Extended Bose–Hubbard model on the edge-centred triangular lattice at filling 1/2

Each site of the infinite edge-centred triangular lattice (a B site divides each bond of a triangular lattice of A sites) holds any number of bosons, n = b†b. An A site (1/4 of all) has 6 neighbours, and a B site has 2 neighbours.
H = −Σ_⟨ij⟩ K_ij + Σ_⟨ij⟩ n_i n_j + Σ u_i, with K_ij = b_i†b_j + h.c. and u = 3n(n − 1).
Bound e, the lowest energy per site at mean density ⟨n⟩ = 1/2.

Bounds and percentage ranges are rounded outwards (lower ends down, upper ends up). Gaps and other percentages come from the printed numbers.

Anderson's bound writes H as a sum of overlapping cluster Hamiltonians h, each at least its lowest level. Single bonds need no chemical potential here. Each h conserves N = Σ n, so small N can be diagonalized (levels at or near the minimum are rounded down, to certified floors). For the tail of large N, h is bounded by a sum of one-site floors, since ±K_ij ≤ n_i + n_j, and n_i n_j ≥ 0.
A bond, from A to B, has h = −K₁₂ + n₁n₂ + (1/6)u₁ + ½u₂. On |0, 2⟩, |1, 1⟩, |2, 0⟩ it is [3, −√2, 0; −√2, 1, −√2; 0, −√2, 1]. For N = 0…3 the lowest levels are 0, −1.0001, −0.709, 0.689. For whole n the floor is 0.5n² − 1.5n ≥ n − 3 on A and 1.5n² − 2.5n ≥ n − 2 on B, so h ≥ N − 5, which is at least −1 from N = 4 on. So e ≥ 3/2 × (−1.0001) ≥ −1.501.

For the star of bonds around an A site, let h be u − 0.17n at the centre, plus the mean of 3u − 0.51n − 6K + 6n n_centre over its 6 neighbours. For N = 0…6 the lowest levels are 0, −2.577, −3.688, −4.1388, −4.1388, −3.763, −3.002, and none is below −1.596 from there to N = 12. For whole n the floor is 3n² − 9.17n ≥ 2.4n − 11.14 on the centre and 1.5n² − 2.585n ≥ 2.4n − 3.97 on each of 6 tips, so h ≥ 2.4N − 34.96, which is at least −3.76 from N = 13 on. The stars add up to H with u replaced by u − 0.17n, so e ≥ 0.085 + 1/4 × (−4.1388) ≥ −0.950.

Trial states bound e from above. The best Gutzwiller product of one-site states that was found has probabilities P(0), P(1), … ≈ 0.484, 0.439, 0.073, 0.004, <0.001, … with |⟨b⟩| = 0.74 on A, and 0.557, 0.419, 0.024, <0.001, … with |⟨b⟩| = 0.63 on B. From its unrounded amplitudes, on-site energy 0.239, neighbours' interaction 0.418 and hopping −1.404 give e ≤ −0.747. Products of clusters of 2 and 1 sites, holding 1/6 of the bonds, give −0.763. Those of 4 sites, holding 1/2 of the bonds, give −0.799.

In the table, a cluster's bonds first have equal weights within a class, each with its share of its ends. Then each u, n, K_ij and n_i n_j gets its own weight. The chemical potential is optimized for every entry. Sectors up to the listed N (lower for a row's smaller clusters) are certified one by one, on symmetric states, which hold the lowest level by Perron–Frobenius. A double star is a bond and every bond that touches it. Gaps from the reweighted bounds to −0.799 are relative to T = 1.41, the size of the hopping energy in the cluster product.
clusters | sites | N ≤ | states in the largest sector | e ≥ (equal) | e ≥ (reweighted) | gap | seconds
bonds | 2 | 24 | 25 | −1.501 | −1.501 | 50% | 0.08
hexagons | 6 | 12 | 1103 | −1.049 | −1.049 | 18% | 0.3
stars | 7, 3 | 14 | 388 | −1.012 | −0.950 | 11% | 0.4
double stars | 8 | 19 | 19520 | −0.970 | −0.938 | 9.9% | 8

Once averaged over the lattice's symmetries, a state has the same ⟨n⟩, ⟨u⟩ and ⟨K⟩ throughout each class, and reweighting exploits that. The optimum of the equally weighted double stars has these uncertified averages:
part | averages | its best share of the class's u or K
α: 1 B site of degree 2 | ⟨n⟩ = 0.47, ⟨u⟩ = 0.11 | 0.55
β: 1 A site of degree 6 | ⟨n⟩ = 0.64, ⟨u⟩ = 0.57 | 0.95
γ: 5 B sites of degree 1 | ⟨n⟩ = 0.45, ⟨u⟩ = 0.10 | 0.45
δ: 1 A site of degree 1 | ⟨n⟩ = 0.66, ⟨u⟩ = 0.32 | 0.05
1 bond α–β | ⟨K⟩ = 0.87 | 0.40
5 bonds β–γ | ⟨K⟩ = 1.00 | 0.45
1 bond α–δ | ⟨K⟩ = 1.08 | 0.15
After reweighting, ⟨u⟩ = 0.11 on B sites, ⟨u⟩ = 0.57 on A sites and ⟨K⟩ = 1.00 on bonds. Leaving the weights of n, of u or of the bonds unoptimized gives −0.943, −0.947 or −0.963. With all weights free, also making equivalent sites agree on every P(n) up to n = 4 adds nothing visible. At the reweighted optimum (−0.938) the 8-site cluster has N = 4. Thus −0.938 ≤ e ≤ −0.799, and the Gutzwiller bound is too high by 3.6% to 14% of T.

With the hopping scaled by s, using reweighted stars:
s | e ≥ | Gutzwiller e ≤ | its largest |⟨b⟩|
1/4 | −0.080 | −0.033 | 0.50
1/2 | −0.272 | −0.159 | 0.57
3/4 | −0.585 | −0.416 | 0.65
5/4 | −1.342 | −1.111 | 0.79
3/2 | −1.746 | −1.494 | 0.83
2 | −2.576 | −2.290 | 0.87
As e is concave in s, the true hopping energy at s = 1 is at least (−2.576 + 0.799)/1 = −1.777 and at most (−0.799 + 0.272)/0.5 = −1.054.